Local energies of the spin-3/2 Ising sawtooth chain with single-ion anisotropy and a field along x

Each cell n ∈ ℤ has spins aₙ and bₙ of length 3/2 (ħ = 1), and

H = Σₙ [−aᶻₙbᶻₙ − bᶻₙaᶻₙ₊₁ − 0.25 [aᶻₙaᶻₙ₊₁ + (aᶻₙ)² + (bᶻₙ)²] − 3 (aˣₙ + bˣₙ)].

Bound the ground-state energy per cell, e, by Barta's inequality with Jastrow functions.

Bounds are rounded outwards (lower ones down, upper ones and ⟨H⟩ up), but values after ≈ are rounded to the nearest. Gaps come from the printed bounds.

No off-diagonal element in the z basis is positive. The ground state is then nonnegative, so for any ψ > 0, e is an average of the local energy Hψ/ψ per cell over configurations, and at least its minimum. For spins of length s and z component m, put ψ = φ Π √binomial(2s, s + m). A step from m to m ± 1 then contributes s ∓ m in place of a square root. A pattern lists the sites in the order a₁, b₁, a₂, … and repeats. Single and double arrows are m = ±½ and ±3/2.

For φ = 1 the local energy is −15.1875 on ⇑⇑, −11.6875 on ⇑↑, −8.6875 on ⇑↓, −6.1875 on ⇑⇓ and −11.1875 on ↑⇑, and a search of all patterns finds nothing lower than −15.1875.

For φ = Πₙ u^((aᶻₙ)² + (bᶻₙ)²), lowering aᶻₙ multiplies φ by u^(−2aᶻₙ + 1); lowering bᶻₙ, by u^(−2bᶻₙ + 1) (with the values before the move).

pattern | local energy | at u = 9/7
⇑⇑ | −6.1875 − 9u⁻² | −11.6319
⇑↑ | −5.6875 − 4.5u⁻² − 1.5u² | −10.8893
⇑↓ | −2.6875 − 4.5u⁻² − 1.5u² | −7.8893
⇑⇓ | 2.8125 − 9u⁻² | −2.6319
↑↑ | −6.6875 − 3u² | −11.6467

Each piece of the local energy depends on at most three consecutive spins, so a configuration is a path through overlapping words, and the lowest is a cycle. The table shows a few, including the lowest from a search of them all, the pattern ↑↑, so e ≥ −9131/784 ≈ −11.6467.

For φ = Πₙ u^((aᶻₙ)²) v^(2 (aᶻₙbᶻₙ + bᶻₙaᶻₙ₊₁)) w^((bᶻₙ)²), lowering aᶻₙ multiplies φ by u^(−2aᶻₙ + 1) v^(−2bᶻₙ₋₁ − 2bᶻₙ); lowering bᶻₙ, by v^(−2aᶻₙ − 2aᶻₙ₊₁) w^(−2bᶻₙ + 1).

pattern | local energy | at u = 15/13, v = 12/11, w = 10/9
⇑⇑ | −6.1875 − 4.5(u⁻²v⁻⁶ + v⁻⁶w⁻²) | −10.3554
⇑↑ | −2.6875 − 4.5u⁻²v⁻² − 3v⁻⁶ − 1.5v⁶w² | −10.42883
⇑↓ | 0.3125 − 4.5u⁻²v² − 1.5v⁻⁶w² − 3v⁶ | −9.8652
⇑⇓ | 2.8125 − 4.5(u⁻²v⁶ + v⁶w⁻²) | −9.0282
↑⇑ | −2.1875 − 3v⁻⁶ − 4.5v⁻²w⁻² − 1.5u²v⁶ | −10.3962
↑↑ | −0.6875 − 6v⁻² − 1.5(v²w² + u²v²) | −10.3097

With words of three spins, the search finds no cycle below the pattern ⇑↑, so e ≥ −10.4289.

A matrix-product state of bond dimension 32 gives e ≤ −9.794. Each row below optimizes one factor for every product of z components of its type and of even degree. Distances count places in the order above. The factors printed above were simplified, so a row of the same type can do better. A gap is the distance to −9.794 as a fraction of that bound's depth below the infinite-temperature energy of −0.625.

products | factors | e ≥ | gap | some lowest patterns | ⟨H⟩ in ψ | time
one site | 2 | −11.640 | 20% | ⇑⇑, ↑↑ | −8.935 | 0.01 s
pairs, distance ≤ 1 | 4 | −10.406 | 6.7% | ⇑⇑, ⇑↑, ↑⇑ | −9.669 | 0.01 s
pairs, distance ≤ 2 | 6 | −10.120 | 3.6% | ⇑↑, ⇓↓, ⇑⇑↓⇑⇑↓ | −9.769 | 0.07 s
pairs, distance ≤ 3 | 8 | −10.045 | 2.7% | ⇑↑, ↓⇓, ⇓↓ | not computed | 0.5 s
degree ≤ 4, distance ≤ 1 | 10 | −10.263 | 5.1% | ⇑⇑, ⇑↑, ⇑↓ | −9.700 | 0.09 s
degree ≤ 4, distance ≤ 2 | 24 | −9.980 | 2.0% | ⇑⇑, ⇑↑, ↑↑ | −9.770 | 3 s

So local energies and that state give −9.980 ≤ e ≤ −9.794. The lower bound comes from the optimized factors of the row “degree ≤ 4, distance ≤ 2”, by a separate certificate that is not printed. For comparison, locally translation-invariant density matrices on three spins give e ≥ −9.958 (0.03 s). Altogether, with those density matrices, −9.958 ≤ e ≤ −9.794.